Shifting the density of four strictly correlated atoms on 7 sites of a triangular lattice

A finite lattice model has four atoms, at most one per site. Along two unit vectors at 60°, the sites are A (1,0), B (0,1), C (1,1), D (2,1), E (4,1), F (2,2), G (3,2):

   A
  B C D   E
       F G

The soft-core pair energy 100/(1 + r⁶/64) is rounded to w = 98, 70, 50, 16, 8, 4, 3, 2 at squared distances r² = 1, 3, 4, 7, 9, 12, 13, 16. For 0 ≤ x ≤ 0.7 the mean occupations are ρ = A 0.4, B 0.3 + x, C 0.3 + x, D 0.5, E 1 − x, F 0.5, G 1 − x. A plan is a mixture of configurations (lists of occupied sites) with these means, and V(x) is the least mean repulsion of any plan.

The pair energies are
   B  C  D  E  F  G
A 98 98 70  3 16  4
B    98 50  2 16  3
C       98  8 70 16
D          50 98 70
E             70 98
F                98

Lower bounds. For a potential u on the sites, let c be the least of repulsion minus summed u over the 35 configurations. Averaging over a plan gives V(x) ≥ c + Σ u_i ρ_i(x), a line of slope u_B + u_C − u_E − u_G. Each u below is optimal at the stated x, and a configuration that attains c is in brackets.
1. At x = 0, u = (2, 0, 67, 115, 67, 129, 116) has c = 227 − 252 = −25 (ACEG) and Σuρ = 325.9 − 116x, so V ≥ 300.9 − 116x.
2. At x = 0.7, u = (132, 131, 198, 150, 0, 108, 29) has c = 396 − 569 = −173 (ABCF) and Σuρ = 309.5 + 300x, so V ≥ 136.5 + 300x.
3. Lines 1 and 2 cross at x ≈ 0.40, where u = (22, 20, 87, 110, 0, 75, 37) has c = 235 − 154 = 81 (ABFG) and Σuρ = 170.4 + 70x, so V ≥ 251.4 + 70x.
4. Lines 1 and 3 cross at x ≈ 0.27, where u = (2, 0, 80, 115, 5, 80, 54) has c = 227 − 141 = 86 (ACEG) and Σuρ = 181.3 + 21x, so V ≥ 267.3 + 21x.
5. Lines 2 and 3 cross at x ≈ 0.50, where u = (29, 28, 88, 110, 0, 69, 30) has c = 205 − 126 = 79 (ABEF) and Σuρ = 165.9 + 86x, so V ≥ 244.9 + 86x.
6. Lines 1 and 4 cross at x ≈ 0.25, where u = (2, 0, 80, 115, 60, 135, 109) has c = 227 − 251 = −24 (ACEG) and Σuρ = 318.8 − 89x, so V ≥ 294.8 − 89x.
7. Lines 3 and 4 cross at x ≈ 0.32, where u = (10, 8, 75, 110, 0, 75, 49) has c = 235 − 142 = 93 (ABFG) and Σuρ = 170.4 + 34x, so V ≥ 263.4 + 34x.
8. Lines 3 and 5 cross at x ≈ 0.41, where u = (29, 27, 87, 110, 0, 68, 30) has c = 205 − 124 = 81 (ABEF) and Σuρ = 164.8 + 84x, so V ≥ 245.8 + 84x.
9. Lines 2 and 5 cross at x ≈ 0.51, where u = (125, 124, 184, 143, 0, 101, 29) has c = 317 − 462 = −145 (ABCG) and Σuρ = 293.4 + 279x, so V ≥ 148.4 + 279x.
10. Lines 1 and 6 cross at x ≈ 0.23, where u = (2, 0, 73, 115, 67, 135, 116) has c = 227 − 258 = −31 (ACEG) and Σuρ = 330.7 − 110x, so V ≥ 299.7 − 110x.

Upper bounds. At both ends, and wherever the highest line changes, a plan attains it:
x = 0: 0.4 AEFG + 0.3 CDEG + 0.2 BDEG + 0.1 BEFG costs 0.4·289 + 0.3·340 + 0.2·273 + 0.1·287 = 300.9.
Lines 1 and 10, x = 1.2/6 = 0.2: 0.3 ACEG + 0.2 BDEF + 0.2 BDFG + 0.1 AEFG + 0.1 BCEG + 0.1 CDEG costs 0.3·227 + 0.2·286 + 0.2·335 + 0.1·289 + 0.1·225 + 0.1·340 = 277.7.
Lines 10 and 6, x = 4.9/21 = 7/30: 0.4 ACEG + 7/30 BDEF + 7/30 BDFG + 1/15 BCEG + 1/30 CDEG + 1/30 CEFG costs 0.4·227 + (7/30)·286 + (7/30)·335 + (1/15)·225 + (1/30)·340 + (1/30)·360 = 8221/30.
Lines 6 and 4, x = 27.5/110 = 0.25: 0.35 ACEG + 0.25 BDEF + 0.2 BDFG + 0.1 BCEG + 0.05 ACFG + 0.05 CDEG costs 0.35·227 + 0.25·286 + 0.2·335 + 0.1·225 + 0.05·302 + 0.05·340 = 272.55.
Lines 4 and 7, x = 3.9/13 = 0.3: 0.3 ACEG + 0.3 BDEF + 0.1 ACFG + 0.1 BCDG + 0.1 BCEG + 0.1 BDFG costs 0.3·227 + 0.3·286 + 0.1·302 + 0.1·335 + 0.1·225 + 0.1·335 = 273.6.
Lines 7 and 3, x = 12/36 = 1/3: 1/3 BDEF + 7/30 ACEG + 1/6 BCDG + 2/15 ACFG + 0.1 BCEG + 1/30 ABFG costs (1/3)·286 + (7/30)·227 + (1/6)·335 + (2/15)·302 + 0.1·225 + (1/30)·235 = 4121/15.
Lines 3 and 8, x = 5.6/14 = 0.4: 0.3 BCDG + 0.2 ACEF + 0.2 BDEF + 0.1 ABFG + 0.1 ACEG + 0.1 BCEG costs 0.3·335 + 0.2·265 + 0.2·286 + 0.1·235 + 0.1·227 + 0.1·225 = 279.4.
Lines 8 and 5, x = 0.9/2 = 0.45: 0.4 BCDG + 0.25 ACEF + 0.1 ABEF + 0.1 BCEG + 0.1 BDEF + 0.05 ABFG costs 0.4·335 + 0.25·265 + 0.1·205 + 0.1·225 + 0.1·286 + 0.05·235 = 283.6.
Lines 5 and 9, x = 96.5/193 = 0.5: 0.5 BCDG + 0.2 ABEF + 0.2 ACEF + 0.1 BCEF costs 0.5·335 + 0.2·205 + 0.2·265 + 0.1·264 = 287.9.
Lines 9 and 2, x = 11.9/21 = 17/30: 0.3 BCDG + 7/30 BCEF + 2/15 ABCG + 2/15 ABDF + 2/15 ACEF + 1/15 BCDE costs 0.3·335 + (7/30)·264 + (2/15)·317 + (2/15)·348 + (2/15)·265 + (1/15)·306 = 306.5.
x = 0.7: 0.4 ABCF + 0.3 BCDG + 0.2 BCDE + 0.1 BCEF costs 0.4·396 + 0.3·335 + 0.2·306 + 0.1·264 = 346.5.
Mixing neighbouring plans attains it in between, so V is exact throughout. Its greatest sag below its end-to-end chord is 47.88, and relative to that the largest gap was 50% with 2 lines, 6.0% with 3, 3.1% with 4, 2.6% with 5 to 8 and 0.32% with 9.

At a kink two potentials are optimal, so their difference stops a combination of counts n from fluctuating:
x | slope | in every optimal plan
0.2 | −116 → −110 | n(CF) = 1
7/30 | −110 → −89 | n(C) − n(EG) = −1
0.25 | −89 → 21 | n(EFG) = 2
0.3 | 21 → 34 | n(AB) = 1
1/3 | 34 → 70 | n(ABC) − n(G) = 1
0.4 | 70 → 84 | n(AB) − n(FG) = 0
0.45 | 84 → 86 | n(BCF) = 2
0.5 | 86 → 279 | 97n(G) + 96n(E) + 64n(F) + 63n(D) = 160, and also n(DE) = 1
17/30 | 279 → 300 | n(C) − n(EG) = 0
For any bias b between 86 and 279, V(x) − bx is least at x = 0.5.